Stark shift of 5-hydroxyoxazole at 120 kV/cm

Treat 5-hydroxyoxazole (SMILES Oc1cnco1), with the dihedral O–C–O–H near 0°, as a rigid rotor with principal axes a, b and c, ignoring nuclear spin and any torsion or inversion (whose tunnelling can average away a component of a real dipole). Its calculated dipole (B3LYP/def2-SVPD) is 1.59 D along the a axis and 2.02 D along the b axis. With no angular momentum about the field, a state is a function of the field's direction n = (x, y, z) in the frame (a, b, c). In GHz, with its rounded rotational constants, a coupling of 0.5034 per D·kV/cm and L = −i n×∇ on the unit sphere,

H = 9.69 L_x² + 3.81 L_y² + 2.73 L_z² − 96x − 122y.

Bound its lowest eigenvalue E, and how well 120 kV/cm orients the dipole. All claims are about this model, not about experiment.

Bounds, including derived ones and any figure marked "at least", are rounded outwards (lower ones down, upper ones up), and the field term's minimum is rounded down. Gaps and percentages come from the printed bounds.

The field term alone gives E ≥ −155.242. To use the kinetic energy, take Barta's bound E ≥ min Hψ/ψ with ψ = exp(k·n). The linear part of this local energy is (6.54k_x − 96)x + (12.42k_y − 122)y, when k_z = 0, and the rest is −9.69(n×k)_x² − 3.81(n×k)_y² − 2.73(n×k)_z². Cancelling the linear part, with k ≈ (14.7, 9.82, 0), proves E ≥ −1756, worse than before. The better choice k = (2.2, 2.3, 0) has

Hψ/ψ ≈ −81.612x − 93.434y − 14.442x² + 27.628xy − 13.213y² − 69.701z².

Add 69.71(x² + y² + z² − 1), which is zero, and complete the squares:

55.27(x + 0.2499y − 0.7383)² + 53.04(y − 0.6884)² + 0.0095z² − 124.979.

Done in exact fractions, this gives E ≥ −124.98.

From above, k = (2.7, 3, 0) has |⟨n⟩| = coth 2|k| − 1/(2|k|) = 0.8761178, with |k| = 4.036087, and energy (0.8761178/4.036087)(3.27·2.7² + 6.21·3² − 96·2.7 − 122·3). Hence E ≤ −118.40.

For a convergent ladder, keep the spherical harmonics up to J, and within the rest replace the field term by its minimum, about −155.242. That lowers H and leaves only shell J + 1 coupled; higher shells lie above 2.73(J + 2)(J + 3) − 155.242. At J = 0 the coupled levels solve E = −96²/[3(−148.7 − E)] − 122²/[3(−142.8 − E)], the rest of shell 1 lies at −141.7, and the bound is the least of all these.

J | lower | Ritz (upper) | gap/|E| | time
0 | −188 | 0 | 158% | 5 ms
1 | −174 | −84 | 76% | 5 ms
2 | −155 | −109 | 39% | 7 ms
3 | −134 | −116 | 15% | 7 ms
4 | −120.6 | −118.6 | 1.7% | 7 ms
5 | −119.12 | −118.98 | 0.12% | 10 ms
6 | −119.0377 | −119.0293 | 0.0071% | 10 ms
7 | −119.03341 | −119.03296 | 0.00038% | 10 ms
8 | −119.03322 | −119.03319 | 2.5×10⁻⁵% | 20 ms
9 | −119.03321 | −119.03320 | 8.4×10⁻⁶% | 30 ms

So the exponentials miss E by 5.0% from below and 0.53% from above, and the ladder passes them at J = 4 and J = 4. Second-order perturbation theory, −(96²/6.54 + 122²/12.42)/3 = −869, is too low by at least 740. Harmonic libration about the field, with quanta 29.11 and 48.07, gives half their sum less 155.242, or −116.7, too high by at least 2.3. Taken alone, the dipole along a gives [−72.642, −72.641] and the dipole along b gives [−87.223, −87.222]; their sum is too low by at least 40.

E is concave in the field, and its slope against the relative field is −√(96² + 122²)⟨cos⟩, for the angle between dipole and field. At 118.8 and 121.2 kV/cm it is at least −117.67484 and −120.39256, against at most −119.0332 midway. So (−117.67484 + 119.0332)/0.01 ≤ √(96² + 122²)⟨cos⟩ ≤ (−119.0332 + 120.39256)/0.01, and for 5-hydroxyoxazole ⟨cos⟩ lies in [0.87499, 0.87565]. The last Ritz state has ⟨n⟩ = (0.586, 0.652, 0), uncertified, for a dipole along (0.618, 0.786, 0). The next eigenvalue of this H, 6.54 above E without a field, lies in [−88.79410, −88.79407] by the last row's matrices, which is 30.2391 to 30.2392 above it.

Gaps and ratios use the printed bounds unless stated. Intermediate decimals and uncertified values are each rounded from full precision. The comparisons with E use the table's best bounds, which are tighter than the worked exponentials'.